Moment hierarchy for a compass-type model on the J₁–J₂ face-centred cubic lattice, K = (1, 0.5)

Spins 1/2 with Pauli matrices σ = (X, Y, Z) sit on the infinite J₁–J₂ face-centred cubic lattice. Its 3D cell has one site (A), and A(1,0,0) is A shifted by (1,0,0) cells. Each cell's nine bonds form two symmetry classes:
class 1, K₁ = 1: x-bonds A–A(1,0,0), A–A(0,1,0), A–A(0,0,1), A–A(1,−1,0), A–A(1,0,1), A–A(0,1,1) (first neighbours, making a connected net)
class 2, K₂ = 0.5: y-bonds A–A(1,1,1), A–A(1,−1,1), A–A(1,−1,−1) (second neighbours, making separate nets)
H = Σ K σᵞᵢσᵞⱼ counts each bond once. Here γ is the bond's own axis. Bound the ground-state energy per site, e.

Bounds and proved ranges are rounded outwards (lower ends down, upper ends up). Gaps and percentages come from the printed numbers.

Let k₁, k₂ be the means of ⟨σᵞσᵞ⟩ over each class. Then e = 6k₁ + 1.5 k₂. Squares give a first bound. Products are symmetrized, so that anticommuting strings cancel, and a string outside H is bounded by ±1.
Call A site 0 and A(1,0,0), A(−1,0,0), A(0,1,0), A(0,−1,0), A(0,0,1), A(0,0,−1), A(1,−1,0), A(−1,1,0), A(1,0,1), A(−1,0,−1), A(0,1,1), A(0,−1,−1), A(1,1,1), A(1,−1,1), A(1,−1,−1), A(−1,1,1), A(−1,1,−1), A(−1,−1,−1) sites 1 to 18, with T₁ = X₀X₁+X₀X₂+X₀X₃+X₀X₄+X₀X₅+X₀X₆+X₀X₇+X₀X₈+X₀X₉+X₀X₁₀+X₀X₁₁+X₀X₁₂ and T₂ = Y₀Y₁₃+Y₀Y₁₄+Y₀Y₁₅+Y₀Y₁₆+Y₀Y₁₇+Y₀Y₁₈. For V = 8.9 + T₁ + 0.6 T₂,
  0 ≤ V² = 79.21 + 17.8 T₁ + 10.68 T₂ + T₁² + 1.2 T₁T₂ + 0.36 T₂².
On average T₁ = 12k₁, T₂ = 6k₂, T₁² ≤ 96 + 48k₁, T₁T₂ = 0 and T₂² ≤ 36, so 261.6 k₁ + 64.08 k₂ ≥ −188.17.
Multiplying by 0.02294 gives e ≥ −4.31662 + R, with the remainder R = −0.00111 k₁ + 0.03001 k₂ (rounded away from zero). Since k₁ ≤ 1 and k₂ ≥ −1, R ≥ −0.03112. So e ≥ −4.3478.

Any state bounds e from above. These repeat a unit along the given cell vectors, perhaps with commuting or disjoint gates on top, so that interval arithmetic can evaluate them on the infinite lattice.
optimized unit | repeated by | e ≤
two unentangled spins | (1,0,0) (1,−1,1) (0,1,1) | −2 + 10⁻⁶
two spins with 18 commuting gates exp(−iθSᶻSᶻ), one a bond, in local axes | (1,0,0) (1,−1,1) (0,1,1) | −2.0464
one 16-site cluster | (3,0,1) (1,−2,1) (0,2,2) | −2.0137
one 16-site cluster joined by four 4-site gates | (3,−1,1) (1,1,3) (0,2,0) | −2.0157

The matrix ⟨P†Q⟩ over any list of operators is positive semidefinite in every state. A ground state averaged over symmetries keeps its energy, so entries can be equated under translations and 48 point operations, and many vanish or coincide by spin symmetries and time reversal. Optimizing over the remaining entries, or moments, is a semidefinite program, whose dual certificate is verified in interval arithmetic. The list is centred on A, with 1 included, and reach is the sum of an operator's sites' distances from the centre, in bonds. For example, with A, A(1,0,0), A(1,1,1), A(−1,0,0) as sites 0 to 3, the matrix's real part includes
P \ Q | X₀ | X₁ | X₃ | iZ₀Y₂
X₀ | 1 | k₁ | k₁ | k₂
X₁ | k₁ | 1 | ⟨X₁X₃⟩ | 0
X₃ | k₁ | ⟨X₁X₃⟩ | 1 | 0
iZ₀Y₂ | k₂ | 0 | 0 | 1

rung | operators added (how many) | moments | e ≥ | relative gap to −2.0464 | uncertified k₁, k₂ | seconds
1 | X, Y, Z to reach 1 (57); H's own bond strings to reach 1 (18) | 12 | −2.7067 | 32% | −0.27, −0.72 | <0.1
2 | X, Y, Z to reach 3 (693); H's own bond strings to reach 2 (78) | 146 | −2.7067 | 32% | −0.27, −0.72 | 0.6
3 | other Pauli strings on bonds to reach 2 (624) | 320 | −2.1053 | 2.9% | −0.29, −0.25 | 1
4 | other Pauli strings on bonds to reach 3 (2112); products of spins two steps apart to reach 2 (1431) | 3593 | −2.0760 | 1.4% | −0.31, −0.14 | 37

Starting from rung 3's −2.1053, each group of operators is either dropped or extended by one shell, and the extensions' gains were used to choose rung 4:
operators | e ≥ if dropped | next reach (how many) | moments | e ≥ if extended
X, Y, Z | −2.4801 | not run | – | –
H's own bond strings | −2.1053 | 3 (264) | 538 | −2.1053
other Pauli strings on bonds | −2.7067 | 3 (2112) | 1094 | −2.0937
products of spins two steps apart | absent | 2 (1431) | 1649 | −2.0848
Dropping other Pauli strings on bonds costs most, 0.6014 or 1021% of that rung's gap. Of the extensions that were run, that of products of spins two steps apart gains most, 0.0205 or 35% of that rung's gap.

Rung 4 raises the −4.3478 worked out above to −2.0760, with a separate certificate that isn't printed. So −2.0760 ≤ e ≤ −2.0464, which is 0.0464 to 0.0760 below the unentangled state's −2. Minimizing and maximizing a mean under rung 3 and e ≤ −2.0464 bounds it too.
symmetry-averaged mean | rung 4, uncertified | best trial state | proved range
k₁ | −0.312 | −0.326 | −0.332 to −0.187
k₂ | −0.137 | −0.061 | −0.614 to −0.038

At other values of K₂, rung 3 and a state with commuting gates, its repeating unit and angles chosen afresh for each row, give these bounds, beside the rung's uncertified means:
K₂ | e ≥ | e ≤ | relative gap | k₁ | k₂
−0.1 | −2.0029 | −2.0018 | 0.055% | −0.33 | 0.02
0.1 | −2.0029 | −2.0018 | 0.055% | −0.33 | −0.02
0.3 | −2.0276 | −2.0168 | 0.54% | −0.33 | −0.07
0.7 | −2.4441 | −2.3575 | 3.7% | −0.13 | −0.79
0.9 | −2.9601 | −2.9116 | 1.7% | −0.09 | −0.90
1.3 | −4.0821 | −4.0568 | 0.62% | −0.06 | −0.96